A ground-state mean from energy bounds: the transverse-field Ising model on an infinite comb

Each site has a spin ½ with Pauli matrices X, Y, Z, and a string is a product of these. H is the sum of h over all shifts of the site numbers by multiples of 2. Its ground-state energy is e₀ for each copy of h. Enclose ⟨O⟩ in any ground state that those shifts leave unchanged, for
  (a) h = Z₁Z₂ − Z₁Z₃ − X₁ − 3X₂
    O = X₁ + X₂
  (b) h = 2Z₁Z₂ + 2Z₁Z₃ − X₁ − X₂
    O = X₁ + X₂
  (c) h = −3Z₁Z₂ − 2Z₁Z₃ − 2X₁ − X₂
    O = X₂

Bounds are rounded outwards (lower ones down, upper ones up). Percentages come from the rounded numbers as printed.

(a) For an upper bound, take the state (unnormalized, with Z = 1 on ↑), repeated every two sites:
  3|↑↑⟩ + 4|↑↓⟩ + |↓↑⟩ + |↓↓⟩ on sites 1 and 2, with ⟨X₁⟩ = 14/27, ⟨Z₁⟩ = 23/27, ⟨X₂⟩ = 26/27, ⟨Z₁Z₂⟩ = −7/27
A term's mean is the product of its parts' means in the blocks. This gives ⟨h⟩ = −7/27 − (23/27)·(23/27) − 14/27 − 3·(26/27) = −3202/729 ≤ −4.3923.

From here on, consider only states that H's shifts leave unchanged, so that a string and its shifts have the same mean. If K = h + λO has ⟨K⟩ ≥ L in every such state, then in a ground state λ⟨O⟩ is at least L minus the trial energy.

For λ = 1/2, K = Z₁Z₂ − Z₁Z₃ − (1/2)X₁ − (5/2)X₂. On any set of mutually anticommuting strings P, Σ⟨P⟩² ≤ 1, because the operator Σ⟨P⟩P has the mean Σ⟨P⟩² and squares to that same number. These inequalities can be added with weights. The weighted sets
  5 × {Z₁Z₂, X₂}
  2 × {Z₁Z₃, X₁}
add up to 5⟨Z₁Z₂⟩² + 2⟨Z₁Z₃⟩² + 2⟨X₁⟩² + 5⟨X₂⟩² ≤ 7. By Cauchy–Schwarz, with each squared coupling divided by its coefficient in that sum,
  ⟨K⟩² ≤ 7·(1/5 + 1/2 + (1/4)/2 + (25/4)/5) = 581/40,
so ⟨O⟩ ≥ (−√(581/40) + 4.3923)/(1/2) ≥ 1.162.

For λ = −2, K = Z₁Z₂ − Z₁Z₃ − 3X₁ − 5X₂. The weighted sets
  5 × {Z₁Z₂, X₂}
  3 × {Z₁Z₃, X₁}
add up to 5⟨Z₁Z₂⟩² + 3⟨Z₁Z₃⟩² + 3⟨X₁⟩² + 5⟨X₂⟩² ≤ 8. By Cauchy–Schwarz,
  ⟨K⟩² ≤ 8·(1/5 + 1/3 + 9/3 + 25/5) = 1024/15,
so ⟨O⟩ ≤ (√(1024/15) − 4.3923)/2 ≤ 1.936.

Hence 1.162 ≤ ⟨O⟩ ≤ 1.936, which is 19% of [−2, 2]. Numerically (uncertified, on a ring of 12 sites) ⟨O⟩ ≈ 1.554.

(b) For an upper bound, start from the uniform mixture with Z₁Z₂ = Z₁Z₃ = −1, repeated every two sites. With c = cos θ and s = sin θ, U = exp(iθG/2) has U†PU = cP + i·sPG if P anticommutes with G. Apply U, with all its repeats, in turn for
  G = Z₁Y₂, c₁ = 15/17, s₁ = 8/17
  G = Y₁Z₂, c₂ = 40/41, s₂ = 9/41
Only products of the fixed strings have nonzero means in the starting state, so ⟨Z₁Z₂⟩ = −c₁c₂ = −600/697, ⟨Z₁Z₃⟩ = −c₂² = −1600/1681, ⟨X₁⟩ = c₁s₂ = 135/697, ⟨X₂⟩ = s₁c₂ = 320/697. This gives ⟨h⟩ = 2·(−600/697) + 2·(−1600/1681) − 135/697 − 320/697 ≤ −4.2780.

For λ = 1/2, K = 2Z₁Z₂ + 2Z₁Z₃ − (1/2)X₁ − (1/2)X₂. The weighted sets
  1 × {Z₁Z₂, X₂}
  1 × {Z₁Z₃, X₁}
add up to ⟨Z₁Z₂⟩² + ⟨Z₁Z₃⟩² + ⟨X₁⟩² + ⟨X₂⟩² ≤ 2. By Cauchy–Schwarz,
  ⟨K⟩² ≤ 2·(4 + 4 + (1/4)/1 + (1/4)/1) = 17,
so ⟨O⟩ ≥ (−√17 + 4.278)/(1/2) ≥ 0.309.

For λ = −1, K = 2Z₁Z₂ + 2Z₁Z₃ − 2X₁ − 2X₂. The weighted sets
  1 × {Z₁Z₂, X₂}
  1 × {Z₁Z₃, X₁}
add up to ⟨Z₁Z₂⟩² + ⟨Z₁Z₃⟩² + ⟨X₁⟩² + ⟨X₂⟩² ≤ 2. By Cauchy–Schwarz,
  ⟨K⟩² ≤ 2·(4 + 4 + 4 + 4) = 32,
so ⟨O⟩ ≤ (√32 − 4.278) ≤ 1.379.

Hence 0.309 ≤ ⟨O⟩ ≤ 1.379, which is 27% of [−2, 2]. Numerically ⟨O⟩ ≈ 0.637.

(c) For an upper bound, take these blocks side by side, repeated every two sites:
  |↑⟩ + 7|↓⟩ on site 1, with ⟨X₁⟩ = 7/25, ⟨Z₁⟩ = −24/25
  |↑⟩ + 6|↓⟩ on site 2, with ⟨X₂⟩ = 12/37, ⟨Z₂⟩ = −35/37
This gives ⟨h⟩ = −3·(−24/25)·(−35/37) − 2·(−24/25)·(−24/25) − 2·(7/25) − 12/37 ≤ −5.4518.

For λ = 1, K = −3Z₁Z₂ − 2Z₁Z₃ − 2X₁. The weighted sets
  3 × {Z₁Z₂, X₁}
  2 × {Z₁Z₃, X₁}
add up to 3⟨Z₁Z₂⟩² + 2⟨Z₁Z₃⟩² + 5⟨X₁⟩² ≤ 5. By Cauchy–Schwarz,
  ⟨K⟩² ≤ 5·(9/3 + 4/2 + 4/5) = 29,
so ⟨O⟩ ≥ (−√29 + 5.4518) ≥ 0.066.

For λ = −3, K = −3Z₁Z₂ − 2Z₁Z₃ − 2X₁ − 4X₂. The weighted sets
  7 × {Z₁Z₂, X₂}
  4 × {Z₁Z₃, X₁}
add up to 7⟨Z₁Z₂⟩² + 4⟨Z₁Z₃⟩² + 4⟨X₁⟩² + 7⟨X₂⟩² ≤ 11. By Cauchy–Schwarz,
  ⟨K⟩² ≤ 11·(9/7 + 4/4 + 4/4 + 16/7) = 429/7,
so ⟨O⟩ ≤ (√(429/7) − 5.4518)/3 ≤ 0.793.

Hence 0.066 ≤ ⟨O⟩ ≤ 0.793, which is 36% of [−1, 1]. Numerically ⟨O⟩ ≈ 0.348.